Ten bosons in a double well with attraction: bounds from sums of squares

Ten bosons share two modes, with hopping 5 and on-site interaction U = −1. S_z is half the population difference, and a constant is dropped. On the 11 states of S = 5, with [S_x, S_y] = iS_z,
H = −S_z² − 10 S_x.
Bound the lowest eigenvalue E.

Bounds are rounded outwards (lower ones down, upper ones up). Gaps and percentages come from the printed numbers, unless stated otherwise.

A coherent state along the unit vector n has ⟨S_x²⟩ = 22.5 n_x² + 2.5, so ⟨H⟩ = −22.5 n_z² − 50 n_x − 2.5. At n = (1, 0, 0), E ≤ −52.500. At the unrounded minimum the curvatures of ⟨H⟩/S are 1.000 and 10.00, so harmonic fluctuations would lower its −52.5000 by (√10.00 − √1.000)²/4, to −53.6689 (uncertified). With m the projection on the unrounded best n, the states m = 4 and 3 lie 5.50 and 12.0 above m = 5, and |⟨5|H|3⟩| ≈ 3.35. Mixing m ≥ 3 gives E ≤ −53.3738, m ≥ 1 gives E ≤ −53.4760 and m ≥ −3 gives E ≤ −53.4807.

Berezin–Lieb. H is an integral over coherent-state projectors, which resolve the identity, of a function found by S_x → 6 n_x and S_x² → 6·6.5 n_x² − 3. So E is at least that function's minimum on the sphere. The function is −39 n_z² − 60 n_x + 3. Adding 39 (n² − 1) and completing squares, E ≥ 3 − 39 − 30²/39 ≥ −59.077.

Real squares. Adding 1 times the Casimir S_x² + S_y² + S_z² = 30 gives H + 30 = S_x² + S_y² − 10 S_x. Completing each square, E ≥ −30 − 5² ≥ −55.000. Equality would need the sharp values S_x = 5 and S_y = 0, against ΔS_y ΔS_z ≥ |⟨S_x⟩|/2 = 2.5.

Complex squares are positive too, and bring in the commutators:
A = 1.07 S_x − 4.865, A†A = 1.1449 S_x² − 10.4111 S_x + 23.668225,
B = 0.07 S_z − 0.27 iS_y, B†B = 0.0729 S_y² + 0.0049 S_z² − 0.0189 S_x.
With 1.07 times the Casimir,
H + 32.1 = 1.07 S_x² + 1.07 S_y² + 0.07 S_z² − 10 S_x = A†A/1.07 + B†B/0.07 + r S_y² − 4.865²/1.07,
where r = 1.07 − 0.27²/0.07 ≈ 0.029 > 0. So E ≥ −32.1 − 4.865²/1.07 ≥ −54.220.

Diagonalization gives E ≤ −53.480737, which is about 0.981 below the best coherent state's −52.5000. Gaps are shares of that 0.981. The ground state's unrounded moments give ⟨A†A/1.07⟩ ≈ 0.46, ⟨B†B/0.07⟩ ≈ 0.24 and ⟨r S_y²⟩ ≈ 0.032. The harmonic estimate is too low by 19%. The best sums of squares of polynomials of degree d in the spin give these bounds, beside the (uncertified) moments of their dual solutions. Each row has its own certificate, which isn't printed, so d = 1 can beat the rounded squares above.
d | operators | E ≥ | gap | ⟨S_x²⟩ | ⟨S_y²⟩ | ⟨S_z²⟩ | ⟨S_x⟩ | time
1 | 4 | −54.203047 | 74% | 20.61 | 0.58 | 8.81 | 4.54 | 20 ms
2 | 9 | −53.480941 | 0.021% | 23.64 | 1.13 | 5.23 | 4.83 | 50 ms
3 | 16 | −53.480738 | 0.00010% | 23.64 | 1.13 | 5.23 | 4.83 | 0.1 s
exact | – | −53.480738 | – | 23.64 | 1.13 | 5.23 | 4.83 | –

For other spins, with the linear terms multiplied by S/5, the energy, that scale and each method's gap are below. The row S = 5 uses the figures above, and the others unrounded ones.
S | E ≤ | scale | Berezin–Lieb | real squares | d = 1 | d = 2
5/2 | −14.101 | 0.352 | 1028% | 255% | 135% | ≤0.01%
5 | −53.480 | 0.981 | 570% | 155% | 74% | 0.021%
10 | −207.461 | 2.46 | 373% | 103% | 45% | 0.044%
20 | −815.801 | 5.80 | 274% | 72% | 29% | 0.059%